What does it cost to align the spins of As¹⁵⁺?

As¹⁵⁺ (argon-like arsenic) has 18 electrons and a fixed nucleus, with H = Σᵢ(−½∇ᵢ² − 33/rᵢ) + W (continuum, nonrelativistic, atomic units), where W sums 1/rᵢⱼ over 153 pairs. Bound the lowest energy E(S) at total spin S = 0, 1, 3, 4, 5, 7, 8 and 9, and compare it with the ground state's, E₀.

Bounds, including those on the percentage cost of full polarization, are rounded outwards (lower ones down, upper ones up). Gaps and percentages come from the printed numbers.

The Hartree–Fock determinant [Ne] 3s² 3p⁶ ¹S gives E₀ ≤ −2125.4. A multiplet of spin S or more has a component with 9 + S electrons up and 9 − S down, which fill levels separately. Without W, shell n holds n² of each at −544.5/n²:

S | up, by shell | down, by shell | Σ 1/(2n²) | E(S) ≥
0 | 1 + 4 + 4 | 1 + 4 + 4 | 22/9 | −2662.0
1 | 1 + 4 + 5 | 1 + 4 + 3 | 22/9 | −2662.0
3 | 1 + 4 + 7 | 1 + 4 + 1 | 22/9 | −2662.0
4 | 1 + 4 + 8 | 1 + 4 | 22/9 | −2662.0
5 | 1 + 4 + 9 | 1 + 3 | 19/8 | −2586.4
7 | 1 + 4 + 9 + 2 | 1 + 1 | 35/16 | −2382.2
8 | 1 + 4 + 9 + 3 | 1 | 67/32 | −2280.1
9 | 1 + 4 + 9 + 4 | 0 | 13/8 | −1769.7

This already excludes S = 9 for the ground state. Smearing the 18 electrons to Gaussians of width s lowers their repulsion, and their difference from a screening charge (charges q shaped like exp(−r²/a²)) has a positive Coulomb energy. Dropping that square gives Onsager's inequality W ≥ Σᵢu(rᵢ) − D, with u(r) = maxₛ[Σq erf(r/√(a² + s²))/r − 1/(√(2π)s)] and D = ΣΣqq′/√(π(a² + a′²)). That leaves independent electrons, whose lowest levels we add up. In −½∇² − 33/r + u with no condition on the spin, (q, a) = (2, 0.048), (6.8, 0.15), (9.1, 0.46) gives D ≤ 514.20 and, per electron, the lower bounds 1s² −453.99, 2s² −76.04, 2p⁶ −71.01, 3s² −24.26, 3p⁶ −22.47, so E₀ ≥ −1669.46 − 514.20 ≥ −2183.7.

Refitting the screening for each S, and taking a determinant of that spin, brackets each excitation energy:

S | determinant | E(S) ≤ | E(S) ≥ | E(S) − E₀
0 | [Ne] 3s² 3p⁶ | −2125.4 | −2183.7 | 0 to 58.3
1 | [Ne] 3s² 3p⁵ 3d | −2122.4 | −2180.7 | 0 to 61.3
3 | [Ne] 3s² 3p³ 3d³ | −2117.3 | −2174.6 | 0 to 66.4
4 | [Ne] 3s 3p³ 3d⁴ | −2113.2 | −2169.7 | 0 to 70.5
5 | 1s² 2s² 2p⁵ 3s 3p³ 3d⁵ | −2064.4 | −2117.4 | 8.0 to 119.3
7 | 1s² 2s² 2p³ 3s 3p³ 3d⁵ 4s 4p | −1945.0 | −1989.3 | 136.1 to 238.7
8 | 1s² 2s 2p³ 3s 3p³ 3d⁵ 4s 4p² | −1877.7 | −1917.2 | 208.2 to 306.0
9 | 1s 2s 2p³ 3s 3p³ 3d⁵ 4s 4p³ | −1424.0 | −1451.8 | 673.6 to 759.7

Here are the certificates for four of these rows. For S = 4, (q, a) = (1.9, 0.049), (7, 0.15), (9.1, 0.45) and D ≤ 522.87 (the unrounded sum of self-energies near 29.4, 130, 73.4 and cross terms near 95.1, 43.1, 152). For S = 5, (q, a) = (2, 0.049), (6.3, 0.16), (9.5, 0.44) and D ≤ 491.00 (the unrounded sum of self-energies near 32.6, 99.0, 81.8 and cross terms near 85.0, 48.4, 144). For S = 8, (q, a) = (1.7, 0.048), (3.2, 0.13), (8.3, 0.36), (4.7, 0.83) and D ≤ 388.54 (the unrounded sum of self-energies near 24.0, 31.4, 76.3, 10.6 and cross terms near 44.3, 43.8, 10.8, 78.3, 20.2, 48.7). For S = 9, (q, a) = (1.2, 0.063), (3.2, 0.15), (8.1, 0.36), (5.5, 0.85) and D ≤ 341.10 (the unrounded sum of self-energies near 9.12, 27.2, 72.7, 14.2 and cross terms near 26.6, 30.0, 8.74, 75.0, 23.0, 54.5). Lower bounds on the filled levels:

subshell | S = 4 | S = 5 | S = 8 | S = 9
1s | 1↑ 1↓ −453.95 | 1↑ 1↓ −458.24 | 1↑ 1↓ −471.03 | 1↑ −483.09
2s | 1↑ 1↓ −75.36 | 1↑ 1↓ −77.41 | 1↑ −85.11 | 1↑ −88.79
2p | 3↑ 3↓ −70.31 | 3↑ 2↓ −72.79 | 3↑ −81.38 | 3↑ −85.92
3s | 1↑ −23.92 | 1↑ −24.53 | 1↑ −27.41 | 1↑ −28.46
3p | 3↑ −22.12 | 3↑ −22.77 | 3↑ −25.87 | 3↑ −27.07
3d | 4↑ −19.00 | 5↑ −19.66 | 5↑ −23.18 | 5↑ −24.35
4s | empty | empty | 1↑ −12.56 | 1↑ −12.85
4p | empty | empty | 2↑ −11.91 | 3↑ −12.24

So E(4) ≥ −1646.76 − 522.87 ≥ −2169.7, E(5) ≥ −1626.39 − 491.00 ≥ −2117.4, E(8) ≥ −1528.61 − 388.54 ≥ −1917.2 and E(9) ≥ −1110.63 − 341.10 ≥ −1451.8. As −2117.4 > −2125.4, every ground state of As¹⁵⁺ has S ≤ 4. S = 4 is not excluded: its determinant is 12.2 above the best one, but its gap is 56.5. Between neighbouring rows the bounds prove E(5) < E(7), E(7) < E(8) and E(8) < E(9).

Each gap, split by evaluating the steps in the determinant, against its exchange energy X (uncertified):

S | gap | smearing loss | dropped square | the rest | X | gap/X
0 | 58.3 | 26.3 | 31.4 | 0.6 | 65.5 | 0.89
1 | 58.3 | 26.1 | 31.5 | 0.7 | 65.6 | 0.89
3 | 57.3 | 25.7 | 30.9 | 0.7 | 66.6 | 0.86
4 | 56.5 | 25.1 | 30.6 | 0.8 | 67.6 | 0.84
5 | 53.0 | 23.7 | 28.6 | 0.7 | 65.9 | 0.80
7 | 44.3 | 19.6 | 24.2 | 0.5 | 61.3 | 0.72
8 | 39.5 | 17.3 | 21.7 | 0.5 | 60.4 | 0.65
9 | 27.8 | 10.3 | 17.1 | 0.4 | 52.9 | 0.53

From S = 0 to 9 the antiparallel pairs, which no Fermi hole keeps apart, go from 81 to 0, and the smearing loss from 40% to 19% of X. Full polarization costs between 31.6% and 34.8% of the total binding energy.